The scattering parameter of the square potential in two dimensions, |m| = 1, bounded by its Born series

In the continuum in two dimensions, H = −∇² + g v(r) (ħ = 1, mass ½), with v(r) = 1 for r < 1 and v = 0 beyond. At zero energy and |m| = 1 the radial function R approaches r − a/r. How tightly do N Born terms confine a at g = −3.4 and g = 80, and what changes with |m| = 2?

Bounds are rounded outwards (lower ones down, upper ones up), as is the limit on the eigenvalues x, but coefficients in formulas go to the nearest. Percentages, except shares of μ, come from the printed numbers.

Expand R/r = Σ(−g)ⁿfₙ from the free solution f₀ = 1. Later orders are bounded and solve −fₙ₊₁″ − 3fₙ₊₁′/r = v fₙ with fₙ₊₁′(1) = −2fₙ₊₁(1). Then a = m₀g − m₁g² + m₂g³ − …, with mₙ = fₙ₊₁(1).

v f₀ = 1
f₁ = 1/4 − r²/8
m₀ = 1/8 = 0.125
v f₁ = 1/4 − r²/8
f₂ = 3/64 − r²/32 + r⁴/192
m₁ = 1/48 ≈ 0.02083333
v f₂ = 3/64 − r²/32 + r⁴/192
f₃ = 19/2304 − 3r²/512 + r⁴/768 − r⁶/9216
m₂ = 11/3072 ≈ 0.003580729
v f₃ = 19/2304 − 3r²/512 + r⁴/768 − r⁶/9216
f₄ = 211/147456 − 19r²/18432 + r⁴/4096 − r⁶/36864 + r⁸/737280
m₃ = 19/30720 ≈ 0.0006184896
m₄ = 473/4423680, m₅ = 229/12386304, m₆ ≈ 3.196859×10⁻⁶

These are moments of a positive measure μ on the eigenvalues x of the Birman–Schwinger kernel K = √v (−∇²)⁻¹ √v, and a = ∫ g dμ/(1 + gx). Here Tr K = 1/4 = 0.25 and Tr K² = 1/32 = 0.03125, which exceeds each x², so 0 < x < 1/5.6. For g > −5.6, Jensen's inequality for dμ shows that (g/8)/(1 + g/6) is below a for repulsion and above it for attraction. For x dμ it gives a ≤ g/8 − (g²/48)/(1 + 11g/64). For (1 − 5.6x)dμ, whose mean is (m₁ − 5.6m₂)/(m₀ − 5.6m₁) = 3/32, it gives a ≥ (g/57)/(1 + 3g/32) + (49g/456)/(1 + 5g/28). With m₀m₂ − m₁² = 1/73728, m₀m₃ − m₁m₂ = 1/368640 and m₁m₃ − m₂² = 1/15728640, the two-point Gauss rule sharpens the first formula to (g/8 + g²/240)/(1 + g/5 + 3g²/640). Decimals are shown rounded, while these formulas, the Born sums and the bounds use unrounded ones. The tables use such rules for N moments, fixing nodes at the ends of the range as needed (Radau, Lobatto), and gaps are relative to a as found by direct integration.

At g = −3.4 the sector has no bound state, since 3.4 < 5.6:
N | Born sum | lower | upper | gap
1 | −0.4250 | −1.082 | −0.42 | 66%
2 | −0.6658 | −1.039 | −0.980 | 5.9%
3 | −0.8066 | −1.018 | −1.0044 | 1.4%
4 | −0.8892 | −1.0096 | −1.007070 | 0.25%
5 | −0.9378 | −1.007164 | −1.0071080 | 0.0056%
Direct integration (uncertified) gives −1.0071095, so the four-term sum misses by 12% and the Gauss rule by 0.0039%.

At g = 80 the series diverges, its radius being below m₀/m₁ ≈ 6.000:
N | Born sum | lower | upper | gap
1 | 10.00 | 0.654 | 10.00 | 1180%
2 | −123.3 | 0.697 | 1.278 | 74%
3 | 1710 | 0.727 | 0.961 | 30%
4 | −23620 | 0.7801 | 0.918 | 17%
5 | 326700 | 0.7812 | 0.7955 | 1.8%
6 | −4520000 | 0.78878 | 0.7947 | 0.75%
7 | 6.252×10⁷ | 0.78883 | 0.78947 | 0.081%
Direct integration (uncertified) gives 0.78929, so the upper bound has 93% of the slack at N = 4. The hard sphere's a ≤ 1 beats the upper bound up to N = 2.

With |m| = 2, R approaches r² − a/r², R/r² = Σ(−g)ⁿfₙ, f₀ = 1 and −fₙ₊₁″ − 5fₙ₊₁′/r = v fₙ with fₙ₊₁′(1) = −4fₙ₊₁(1):
v f₀ = 1
f₁ = 1/8 − r²/12
m₀ = 1/24 ≈ 0.04166667
v f₁ = 1/8 − r²/12
f₂ = 1/96 − r²/96 + r⁴/384
m₁ = 1/384 ≈ 0.002604167
v f₂ = 1/96 − r²/96 + r⁴/384
f₃ = 7/9216 − r²/1152 + r⁴/3072 − r⁶/23040
m₂ = 1/5760 ≈ 0.0001736111
v f₃ = 7/9216 − r²/1152 + r⁴/3072 − r⁶/23040
f₄ = 13/245760 − 7r²/110592 + r⁴/36864 − r⁶/184320 + r⁸/2211840
m₃ = 13/1105920 ≈ 0.00001175492
Now Tr K = 1/8 = 0.125 and Tr K² = 1/192 ≈ 0.0052083, so 0 < x < 1/13.8. For g > −13.8, (605g/52608)/(1 + 2g/55) + (529g/17536)/(1 + 5g/69) ≤ a ≤ g/24 − (g²/384)/(1 + g/15). At g = −3.4 that is −0.180715 ≤ a ≤ −0.180594, around the integrated −0.18063783, a gap of 0.067% instead of 1.4%. The Gauss rule (g/24 + g²/1152)/(1 + g/12 + g²/960) gives a ≤ −0.18063735. Numerically, the largest x is 1/14.68 instead of 1/5.783, and its share of μ 89% instead of 96%.